Covering a molecule with small reduced density matrices: one N–O σ and one π bond and two lone pairs of Fe(NO)₂H₂ with its N4–O5 bond stretched to 1.35 Å

Fe(NO)₂H₂, tetrahedral at the metal, with its N4–O5 bond stretched from 1.17 to 1.35 Å. Its heavy atoms lie in the xy plane. We keep 8 electrons in 6 atom-centred combinations of RHF/def2-SVP orbitals, and freeze the other 50. They are 1 = s(O5), 2 = sp(N4→O5), 3 = sp(O5→N4), 4 = p(O5), 5 = pz(N4), 6 = pz(O5).

H = Σ h_pq E_pq + ½ Σ (pq|rs)(E_pq E_rs − δ_qr E_ps), where E_pq = a_p†a_q + b_p†b_q, and a and b annihilate up and down electrons. Our bounds are for this finite model, defined by these rounded integrals, with h_pq = h_qp, (pq|rs) = (qp|rs) = (rs|pq) and all others zero. Repulsion integrals under 2 were replaced by their mean field. All energies are in millihartree.
h11 = −5349, h22 = −3963, h33 = −5482, h44 = −4939, h55 = −3199, h66 = −4937, h12 = −200, h13 = −364, h14 = 1, h23 = −484, h24 = −4, h34 = −15, h56 = −88
(11|11) = 851, (11|22) = 388, (11|33) = 736, (11|44) = 742, (11|55) = 310, (11|66) = 741, (22|22) = 934, (22|33) = 561, (22|44) = 436, (22|55) = 703, (22|66) = 437, (33|33) = 1022, (33|44) = 776, (33|55) = 410, (33|66) = 777, (44|44) = 779, (44|55) = 343, (44|66) = 702, (55|55) = 702, (55|66) = 350, (66|66) = 778
(12|12) = 10, (13|13) = 78, (14|14) = 134, (15|15) = 2, (16|16) = 132, (23|23) = 16, (24|24) = 5, (25|25) = 71, (26|26) = 4, (34|34) = 67, (35|35) = 2, (36|36) = 67, (46|46) = 39, (56|56) = 5
(11|12) = 37, (11|13) = −52, (11|23) = −25, (11|34) = 2, (11|56) = −13, (22|12) = −56, (22|13) = 64, (22|23) = 26, (22|24) = 2, (22|34) = 2, (22|56) = −2, (33|12) = 7, (33|13) = 89, (33|23) = 10, (33|34) = 3, (44|12) = 17, (44|13) = 34, (44|23) = −8, (44|34) = 3, (44|56) = −6, (55|12) = −43, (55|13) = 43, (55|23) = 4, (55|56) = −10, (66|12) = 17, (66|13) = 35, (66|23) = −7, (66|34) = 2, (66|56) = −7
(12|13) = −17, (12|23) = −2, (13|23) = 14, (13|56) = 5, (14|24) = 8, (14|34) = 48, (15|16) = −8, (15|25) = −7, (16|25) = 14, (16|26) = 7, (16|35) = 6, (16|36) = 49, (23|56) = 6, (24|34) = 3, (25|26) = 7, (25|35) = 2, (25|36) = 16, (26|35) = 2, (26|36) = 3, (35|36) = 5

We want to raise a lower bound on the energy E of the lowest singlet by treating small clusters of orbitals exactly. Which clusters should they be, and how much does it matter that they agree where they overlap? The variational 2-RDM (two-electron reduced density matrix) lower bound, or bootstrap, is a semidefinite program. Its unknowns are the one- and two-body moments (expectation values), and it minimizes ⟨H⟩ under conditions that the true state meets. The moments that it finds, the minimizer, need not be those of any state. They can be taken real, and averaged over spin rotations and the changes of orbitals' signs that leave H unchanged. We start with the sum rules ⟨N⟩ = 8, ⟨E_pq N⟩ = 8⟨E_pq⟩ and ⟨S²⟩ = 0, and with ⟨O†O⟩ ≥ 0 for every O that removes two electrons (the P condition), adds two (Q) or moves one (G). At each step we try several further conditions, and keep the cheapest that gains at least three quarters as much as the best.

For orbital 1, say, n1 = E11, m1 = 2 − n1, q1 = n1 − 1, S1 is its spin, and z1 and s1 project on zero and single occupation. A configuration lists the number of electrons in each orbital. The upper bound comes from a trial state, here the lowest singlet eigenvector, at −23154.380. Its main configurations, with their weights rounded down, are 211211 41.0%, 202211 18.0%, 211202 13.2%, 220211 9.9%, 220202 7.2%, 211220 3.4%. Numbers are computed in floating point unless they are called proved. Proved bounds are rounded outwards. Unproved energies and gains can be off by 1 in their last digit, as we round them so that they add up. Working uses the printed numbers, an expectation value given without working uses the unrounded moments, and a 0 may be a small number rounded.

Step 1. P, Q and G give −23159.216, which leaves a gap of 4.836. We show a few of the moments, rounded, in units of 10⁻⁴. We mostly pick ones that differ a lot from the trial state's, or that a test below depends on.
moment | meaning | trial state | minimizer
s5 | pz(N4) singly occupied | 6931 | 7072
s6 | pz(O5) singly occupied | 6931 | 7045
z4 | p(O5) empty | 5 | 11
S4·S5 | spin correlation of p(O5) and pz(N4) | 0 | −15
S5·S6 | spin correlation of pz(N4) and pz(O5) | −5169 | −5263
E31 | an electron from s(O5) to sp(O5→N4) | −23 | −14
E34² | a pair from p(O5) to sp(O5→N4) | −165 | −250
Against the trial state, the minimizer changes the terms of H that move no electrons by −8.60. Among the others, it saves most on moving an electron from s(O5) to sp(O5→N4) (−0.66), then a pair from p(O5) to sp(O5→N4) (−0.57), then a pair from s(O5) to sp(O5→N4) (−0.49).

Erdahl's T1 condition is ⟨O†O + OO†⟩ ≥ 0 for any sum O of products of three annihilators. The three-body terms cancel. T2 is like T1, but for products of a creator followed by two annihilators. The negative eigenvalues of the whole T1 matrix, over spin orbitals, add up to −325 in those units, with most weight on products of the orbitals 355 (17%), 266 (11%), 556 (8%) and 223 (6%). Those of T2 add up to −2530, led by 6†35 (7%), 5†26 (6%), 6†56 (3%) and 5†56 (3%).

To find the numbered tests, we scan thousands of simple inequalities at the minimizer, and pick a few that it breaks, favouring short ones with a large estimated gain.

(1) W = S4·S5 − S3·S4 vanishes unless p(O5) has an unpaired electron. If only orbital 5 has one too, W ≥ −¾, and if only 3 has, W ≥ −¼. If both have, W is 0 in the quartet and ±½√3 in the doublets. So, rounding down, W ≥ −⅞ s4.
⟨⅞ s4 + S4·S5 − S3·S4⟩ = ⅞(11) + (−15) − 4 ≈ −9.4, which is impossible. The trial state gives 0.2.

We can ask that a few orbitals have a positive reduced density matrix, with only the electron numbers and spins that the other orbitals can complete. Its higher moments are new unknowns, shared with any other condition on those orbitals.
A condition's cost is its number of Lagrange multipliers: one for an equation or inequality, and r(r + 1)/2 for each spin block with r rows, which makes 2034 for P, Q and G. Its least eigenvalue is that of its matrix at the current minimizer, in the moments' units, with a row for each distinct product of operators. Its gain is the rise in the bound when we add it and solve again. A density matrix has a row for each allowed state. Higher moments are chosen to make the least eigenvalue as large as possible, even where kept conditions share them.
We rank the small sets of orbitals by an estimate of their gain, and try the leading ones and a few others. Once we have kept two sets of four orbitals, we rank only sets of three, and try a set of four only if a test points to it or it was a runner-up in the last step.
condition | cost | least eigenvalue | gain
density matrix of {1,2,3} | 91 | −0.70 | 0.362
density matrix of {1,2,4} | 91 | −0.11 | 0.024
density matrix of {2,3,5} | 91 | −1.6 | 0.527
density matrix of {2,3,6} | 91 | −1.3 | 0.466
density matrix of {3,4,5} | 91 | −0.61 | 0.082
density matrix of {1,2,3,5} | 507 | −1.1 | 2.051
density matrix of {2,3,5,6} | 507 | −3.5 | 2.687
We keep the density matrix of {2,3,5,6}, and the gap falls to 2.149.

T2′ extends T2 by letting each of its two squares add its own single annihilators, on any of the same orbitals, to O. Braces limit O to some orbitals. Doublet or quartet limits O to that spin. An independent density matrix keeps its higher moments to itself, which matters only if it has two or more orbitals in common with another.
How much of that density matrix was needed? Each of these follows from it, and is tried in its place.
condition | cost | least eigenvalue | gain | part of its gain
T1 on {2,3,5,6} | 220 | −33 | 0.473 | 18%
quartet T2 on {2,3,5,6} | 300 | −36 | 1.240 | 46%
density matrices of {2,3,5}, {2,3,6}, {2,5,6} and {3,5,6} | 364 | −4.0 | 2.062 | 77%
independent density matrices of {2,3,5}, {2,3,6}, {2,5,6} and {3,5,6} | 364 | – | 1.374 | 51%
T2′ on {2,3,5,6} | 2928 | −86 | 1.951 | 73%
T1 on {2,3,5,6} plus T2′ on {2,3,5,6} | 3148 | – | 1.951 | 73%

Step 2.
moment | meaning | trial state | minimizer
m1 | holes in s(O5) | 53 | 72
z4 | p(O5) empty | 5 | 7
S4·S5 | spin correlation of p(O5) and pz(N4) | 0 | −7
E21 | an electron from s(O5) to sp(N4→O5) | 172 | 186
E31 | an electron from s(O5) to sp(O5→N4) | −23 | 0

(2) An odd number of electrons in pz(N4) leaves a net spin. With Y = q5 and T = 2 S4 + S5, Y + 2Tz is odd, so its square is at least 1, and averaging over rotations gives 3Y² + 4T² ≥ 3.
⟨Y²⟩ = ⟨1 − s5⟩ = 10000 − 6940 = 3060
⟨T²⟩ = ⟨3 s4 + ¾ s5 + 4 S4·S5⟩ = 3(6) + ¾(6940) + 4(−7) = 5195
⟨3Y² + 4T² − 3⟩ = 3(3060) + 4(5195) − 30000 = −40, which is impossible. The trial state gives 2.4.

condition | cost | least eigenvalue | gain if independent | gain
density matrix of {4,5} | 15 | −0.44 | – | 0.023
density matrix of {1,2,3} | 91 | −0.57 | 0.245 | 0.315
density matrix of {1,4,5} | 91 | −0.23 | – | 0.035
density matrix of {2,4,5} | 91 | −0.22 | 0.035 | 0.036
density matrix of {3,4,5} | 91 | −0.22 | 0.038 | 0.038
density matrix of {1,2,3,5} | 507 | −0.45 | 0.911 | 1.433
density matrix of {1,2,3,6} | 507 | −0.52 | 0.753 | 1.269
We keep the density matrix of {1,2,3,5}, and the gap falls to 0.716.

Step 3. The unit is now 10⁻⁵.
moment | meaning | trial state | minimizer
m4 | holes in p(O5) | 102 | 153
z4 | p(O5) empty | 50 | 71
S4·S5 | spin correlation of p(O5) and pz(N4) | 0 | −30
E21 | an electron from s(O5) to sp(N4→O5) | 1717 | 1819
E34² | a pair from p(O5) to sp(O5→N4) | −1654 | −2070

The negative eigenvalues of T1 add up to −264, led by 223 (20%), 233 (12%), 355 (12%) and 566 (12%). Those of T2 add up to −3423, led by 6†23 (5%), 6†56 (4%), 5†56 (4%) and 6†35 (3%).

(3) The spin of p(O5) can't pair fully with sp(N4→O5) and pz(N4) at once. They have spin j ≤ 1, and its product with a spin ½ is at least −(j + 1)/2. So S4·(S2 + S5) ≥ −s4.
⟨s4 + S2·S4 + S4·S5⟩ = 10 + 1 + (−30) = −19, which is impossible. The trial state gives 0.9.

condition | cost | least eigenvalue | gain if independent | gain
density matrix of {1,4,5} | 91 | −1.8 | 0.025 | 0.026
density matrix of {1,4,6} | 91 | −1.1 | – | 0.010
density matrix of {2,4,5} | 91 | −1.9 | 0.033 | 0.034
density matrix of {3,4,5} | 91 | −2.0 | 0.037 | 0.037
density matrix of {1,2,3,6} | 507 | −3.3 | 0.143 | 0.303
We keep the density matrix of {1,2,3,6}, and the gap falls to 0.413.

Step 4. The unit is now 10⁻⁴.
moment | meaning | trial state | minimizer
m4 | holes in p(O5) | 10 | 14
q3 | excess electrons in sp(O5→N4) | 661 | 670
S1·S3 | spin correlation of s(O5) and sp(O5→N4) | −12 | −14
E21 | an electron from s(O5) to sp(N4→O5) | 172 | 192
E61E63 | electrons from s(O5) to pz(O5) and from sp(O5→N4) to pz(O5) | 42 | 24
Against the trial state, the minimizer changes the terms of H that move no electrons by −0.27. Among the others, it saves most on moving an electron from s(O5) to sp(N4→O5) (−0.89).

condition | cost | least eigenvalue | gain if independent | gain
density matrix of {1,2,4} | 91 | −0.02 | 0.002 | 0.002
density matrix of {1,3,4} | 91 | 0 | 0.000 | 0.001
density matrix of {2,3,4} | 91 | −0.04 | 0.005 | 0.007
density matrix of {2,4,5} | 91 | −0.03 | 0.002 | 0.026
density matrix of {3,4,5} | 91 | −0.01 | 0.000 | 0.001
The last addition has cut the gain of the density matrix of {3,4,5} from 0.037 to 0.001. We keep the density matrix of {2,4,5}, and the gap falls to 0.387.

In one more step we solve with 4 conditions, but the one that we would keep narrows the gap by only 4%. We stop without it.

These four additions cost 1612. Leaving out each addition in turn would lose 1.922, 0.425, 0.295 and 0.026. For comparison, P, Q and G would leave 2.170 with the density matrices of all triples at a cost of 1820, or 2.684 with all of T1 at a cost of 2695, or 0.284 with all of T2′ at a cost of 30201.

For the conditions that we kept, the Lagrange multipliers write H as a constant plus terms with nonnegative expectation values (a sum-of-squares certificate, too long to print). Rounding them and the trial state, checking in exact arithmetic and rounding the result outwards proves −23154.768 ≤ E ≤ −23154.380.
Evaluating the certificate in the trial state shows where the remaining gap is, rounded so as to add up: 0.049 in P, 0.101 in Q, 0.096 in G, 0.076 in the density matrix of {2,3,5,6}, 0.024 in the density matrix of {1,2,3,5}, 0.036 in the density matrix of {1,2,3,6} and 0.005 in the density matrix of {2,4,5}.